Lower bounds from smaller clusters, for d d p̄ K⁻

Four point charges move in continuous three-dimensional space, with H = Σ pᵢ²/2mᵢ + Σᵢ<ⱼ qᵢqⱼ/rᵢⱼ and ħ = 1. Particles 1 to 4 are d, d, p̄, K⁻, with charges +1, +1, −1, −1 and masses 17.75, 17.75, 8.88, 4.672 in muon masses, so that energies are in muonic hartree. Only Coulomb forces act, and nothing decays. E is the bottom of the spectrum, at zero total momentum, with identical particles symmetric in space. Labels such as 13 name groups of particles. Bound E by splitting H.

Bounds are rounded outwards (lower ones down, upper ones up), with the hydrogen molecules' inverse masses rounded down. Gaps, and percentages of them, come from the printed numbers.

If H is split into pieces, E is at least the sum of their ground energies. An attraction −g/r with kinetic energy νk²/2, where the momentum k is conjugate to the separation, has the ground energy −g²/(2ν). An isolated pair has ν = 1/mᵢ + 1/mⱼ:
attracting pairs | g | ν | energy alone
13, 23 | 1 | 1/17.75 + 1/8.88 | −2.959
14, 24 | 1 | 1/17.75 + 1/4.672 | −1.849

Drop the repulsions (12, 34) and divide each particle's kinetic energy equally among its attractions. Rounded down, the pairs get ν₁₃ = ν₂₃ = 0.08447; ν₁₄ = ν₂₄ = 0.1351, so E ≥ −½[2 × 1/0.08447 + 2 × 1/0.1351] ≥ −19.241. Better, particle 1 gives 0.95 to 13 and 0.05 to 14; 2 gives 0.95 to 23 and 0.05 to 24; 3 gives 0.5 to 13 and 0.5 to 23; 4 gives 0.5 to 14 and 0.5 to 24. Then ν₁₃ = ν₁₄ = ν₂₃ = ν₂₄ = 0.1098, and E ≥ −½[4 × 1/0.1098] ≥ −18.215.

At zero total momentum p₁ can be eliminated, and any combination Σcₙpₙ with cⱼ − cᵢ = 1 (and c₁ = 0) is conjugate to the separation of i and j. A semidefinite program picks
k₁₃ = 0.542p₂ + p₃ + 0.349p₄, ν₁₃ = 0.1315
k₁₄ = 0.322p₂ + 0.207p₃ + p₄, ν₁₄ = 0.1706
k₂₃ = −0.542p₂ + 0.458p₃ − 0.193p₄, ν₂₃ = 0.1315
k₂₄ = −0.322p₂ − 0.115p₃ + 0.678p₄, ν₂₄ = 0.1706
To three decimals, Σνk² is 0.113p₂² + 0.169p₃² + 0.27p₄² + 0.113p₂·p₃ + 0.113p₂·p₄ + 0.113p₃·p₄, and twice the kinetic energy is 0.113p₂² + 0.169p₃² + 0.27p₄² + 0.113p₂·p₃ + 0.113p₂·p₄ + 0.113p₃·p₄. Unrounded, the latter minus the former is positive semidefinite. So E ≥ −½[2 × 1/0.1315 + 2 × 1/0.1706] ≥ −13.467.

A triple can also keep part of a repulsion. Each takes a positive part of the kinetic form, which fixes its three ν (rounded here, with their shares of the isolated values; the rest of each is spent in triples that lack that pair). Its energy is at least inf (hφ)/φ for its Hamiltonian h and any φ > 0 (Barta). Here log φ is a polynomial of 255 terms in compactified distances, and Bernstein expansions verify the infimum. With optimized shares:
134 (and likewise 234): potential −0.4/r₁₃ − 0.52/r₁₄ + 0.5/r₃₄, with ν₁₃ = 0.06550 (39%), ν₁₄ = 0.10375 (38%), ν₃₄ = 0.02394 (7.3%). Its pair 14 alone would have −1.303, and the triple is above −1.3115.
123: potential −0.6/r₁₃ − 0.6/r₂₃ + 0.67/r₁₂, with ν₁₃ = 0.09959 (59%), ν₂₃ = 0.09959 (59%), ν₁₂ = 0.00777 (6.9%). Its pair 13 alone would have −1.807, and the triple is above −1.8853.
124: potential −0.48/r₁₄ − 0.48/r₂₄ + 0.33/r₁₂, with ν₁₄ = 0.1471 (54%), ν₂₄ = 0.1471 (54%), ν₁₂ = 0.0034 (3.0%). Its pair 14 alone would have −0.7831, and the triple is above −1.1859.
So E ≥ −2 × 1.3115 − 1.8853 − 1.1859 ≥ −5.695.

Alternatively, keep all six forces. At each distance R of its nuclei, a hydrogen molecule's electrons lie above the clamped curve W(R), which includes 1/R and is bounded below separately. Let −ε(s) be the resulting lower bound on the nuclear motion sk²/2 + W, so that ε(0) = 1.1746. Let 3 and 4 play the molecule's electrons, with an inverse mass of at least a = 0.1126, and keep only the relative motion of 1 and 2, whose inverse masses, rounded down, add up to ν = 0.11266. Scaling gives s = ν/a ≥ 1, and E ≥ −ε/a = −1.0118/0.1126 ≥ −8.986. Better, give a share θ of the whole potential to this molecule, with a = 0.1126, and the rest to a second, of opposite charges, in which 1 and 2 play the electrons, with inverse mass b = 0.05407. What is left lets the nuclei vibrate with s = (0.11266 − 2b)/a ≥ 0.04 and (0.3266 − 2a)/b ≥ 1.8. So E ≥ −1.1181θ²/a − 1.0118(1 − θ)²/b, whose maximum, near θ = 0.653, is at least −6.488. The value ε = 1.0118 isn't set by the well, but is all that is proved about W beyond R = 170.

From above, 200 correlated Gaussians give E ≤ −5.012, in ball arithmetic. Relative to that energy:
pieces | E ≥ | gap | seconds
pairs, equal shares | −19.241 | 284% | –
pairs, tuned shares | −18.215 | 263% | –
pairs, mixed momenta | −13.467 | 169% | 0.05
triples | −5.695 | 14% | 99
one hydrogen molecule | −8.986 | 79% | –
two hydrogen molecules | −6.488 | 29% | –
Thus −5.695 ≤ E ≤ −5.012, from the row for triples. Triples close 92% of the gap that pairs leave.

The rest is uncertified. The triples' own trial energies add up to −5.666, so up to about 4.2% of their gap comes from bounding them, and the rest from the splitting. With the repulsions dropped, the best triples would give about −13.0. In the Gaussian state the repulsion is 2.34 (12) and 2.11 (34), or 53% of the pairs' gap of 8.455. Each triple's mean in that state exceeds its bound. The last column is the loss, relative to |E|, of the best splitting without that triple and its copies.
triple | mean | excess, over all copies | loss without it
134 (×2) | −1.1056 | 0.4118 | 50%
123 | −1.7677 | 0.1176 | 38%
124 | −1.0332 | 0.1527 | 17%

The relaxations' optimal ⟨1/r⟩, beside the Gaussian state's:
pairs | coupling | pairs' optimum | triples' optimum | Gaussians
12 | +1 | dropped | 2.2 | 2.34
13, 23 | −1 | 7.60 | 4.4 | 4.27
14, 24 | −1 | 5.86 | 3.2 | 2.96
34 | +1 | dropped | 1.6 | 2.11